Temple and Lehmann bounds for the Pöschl–Teller well in the d wave

In the continuum in three dimensions, H = −∇² + V(r) (ħ = 1, mass ½), with V(r) = −110 sech²(r). Bound the lowest level E with ℓ = 2, using N-term polynomials in r times r³ e^(−5r) or in r² times r³ e^(−4r²) as reduced radial functions. Errors are relative to the binding energy.

Bounds are rounded outwards (lower ones down, upper ones up), and Temple's parameter ρ is rounded down. Errors and the gap come from the printed numbers.

Temple's bound, E ≥ ⟨H⟩ − σ²/(ρ − ⟨H⟩) with σ² = ⟨H²⟩ − ⟨H⟩², follows from (H − E)(H − ρ) ≥ 0. It needs a ρ above ⟨H⟩ and no higher than the rest of this sector's spectrum. Interval arithmetic shows V + 6/r² ≥ −0.015 + 5.8509/sinh²(r) − 106.8725 sech²(r). That Pöschl–Teller potential, a constant plus α²s(s − 1)/sinh²(αr) − α²b(b + 1) sech²(αr) with α = 1, s = 2.97 and b = 9.85, adds −α²(b − s − 2n)² to that constant for n nodes. It therefore has its second level at −0.015 − (1·4.88)² ≈ −23.83, so take ρ = −24. For reference, node counting gives −47.1719328 < E < −47.1719326. The tables give the N-term Ritz upper bound, that state's variance and Temple bound, and Lehmann's lower bound. Brackets give errors from the middle of the node count's interval.

For u = r³ e^(−5r), Hu/u = 30/r − 25 − 110 sech²(r). ⟨1/r⟩ = 5/3 ≈ 1.6666667 and ⟨sech²(r)⟩ ≈ 0.64022853, so ⟨H⟩ ≈ −45.42514. The square is 900/r² − 1500/r + 625 − 6600 sech²(r)/r + 5500 sech²(r) + 12100 sech⁴(r), so ⟨H²⟩ ≈ 3000.000 − 2500.000 + 625.000 − 7797.928 + 3521.257 + 5349.937 ≈ 2198.266 and σ² ≈ 134.82. Temple subtracts 134.82/21.425 ≈ 6.293.
With u normalized and ru added, the matrices of 1, H and H² are S ≈ [[1, 0.7], [0.7, 0.56]], H ≈ [[−45.4251, −31.6004], [−31.6004, −23.2937]] and G ≈ [[2198.27, 1460.27], [1460.27, 1032.98]]. From the unrounded entries, Ritz's equation is λ² + 64.1594λ + 850.451 ≈ 0. Lehmann's bound, the best Temple bound in the span, is the root below ρ of det(G − ρH − λ(H − ρS)), here λ² − 37.4201λ − 4100.58 ≈ 0.
N | Ritz | its σ² | its Temple bound | Lehmann
1 | −45.4 (3.8%) | 135 | −51.8 (9.8%) | −51.8 (9.8%)
2 | −45.4 (3.8%) | 149 | −52.4 (11%) | −48.01 (1.8%)
3 | −46.768 (0.86%) | 22.4 | −47.76 (1.2%) | −47.37 (0.42%)
4 | −47.113 (0.12%) | 13.2 | −47.69 (1.1%) | −47.37 (0.42%)
6 | −47.151 (0.044%) | 2.755 | −47.271 (0.21%) | −47.199 (0.057%)
8 | −47.1705 (0.0030%) | 0.687 | −47.201 (0.062%) | −47.184 (0.026%)
At N = 8 (1.5 s), the Ritz state's innermost 1% of probability carries 83% of σ², and its outermost 1% carries 3%.

For u = r³ e^(−4r²), Hu/u = 56 − 64r² − 110 sech²(r). ⟨r²⟩ = 7/16 = 0.4375 and ⟨sech²(r)⟩ ≈ 0.681293257, so ⟨H⟩ ≈ −46.942258. The square is 3136 − 7168r² + 4096r⁴ − 12320 sech²(r) + 14080r² sech²(r) + 12100 sech⁴(r), so ⟨H²⟩ ≈ 3136.0000 − 3136.0000 + 1008.0000 − 8393.5329 + 3788.0607 + 5809.1696 ≈ 2211.6974 and σ² ≈ 8.1218. Temple subtracts 8.1218/22.942 ≈ 0.3540.
Adding r²u gives S ≈ [[1, 0.4375], [0.4375, 0.246094]], H ≈ [[−46.9423, −20.8442], [−20.8442, −10.365]] and G ≈ [[2211.7, 991.459], [991.459, 470.058]]. From the unrounded entries, Ritz's equation is λ² + 67.2648λ + 952.264 ≈ 0. Lehmann's is λ² + 52.4438λ + 244.269 ≈ 0.
N | Ritz | its σ² | its Temple bound | Lehmann
1 | −46.94 (0.49%) | 8.12 | −47.30 (0.27%) | −47.30 (0.27%)
2 | −47.00 (0.36%) | 7.86 | −47.35 (0.38%) | −47.28 (0.23%)
3 | −47.1651 (0.014%) | 0.378 | −47.1815 (0.020%) | −47.1755 (0.0076%)
4 | −47.16868 (0.0069%) | 0.260 | −47.1800 (0.017%) | −47.1754 (0.0074%)
6 | −47.171837 (0.00020%) | 0.00989 | −47.17227 (0.00072%) | −47.17214 (0.00044%)
8 | −47.1719287 (8.5×10⁻⁶%) | 0.000480 | −47.171950 (0.000037%) | −47.171944 (0.000024%)
At N = 8 (1.6 s), the Ritz state's innermost 1% of probability carries 9% of σ², and its outermost 1% carries 63%. The node count's ρ = −23.4 would take Lehmann's bound to −47.1719411 (0.000018%).

With ρ = −24, the tables give at best −47.171944 ≤ E ≤ −47.1719287, a gap of 0.000032%.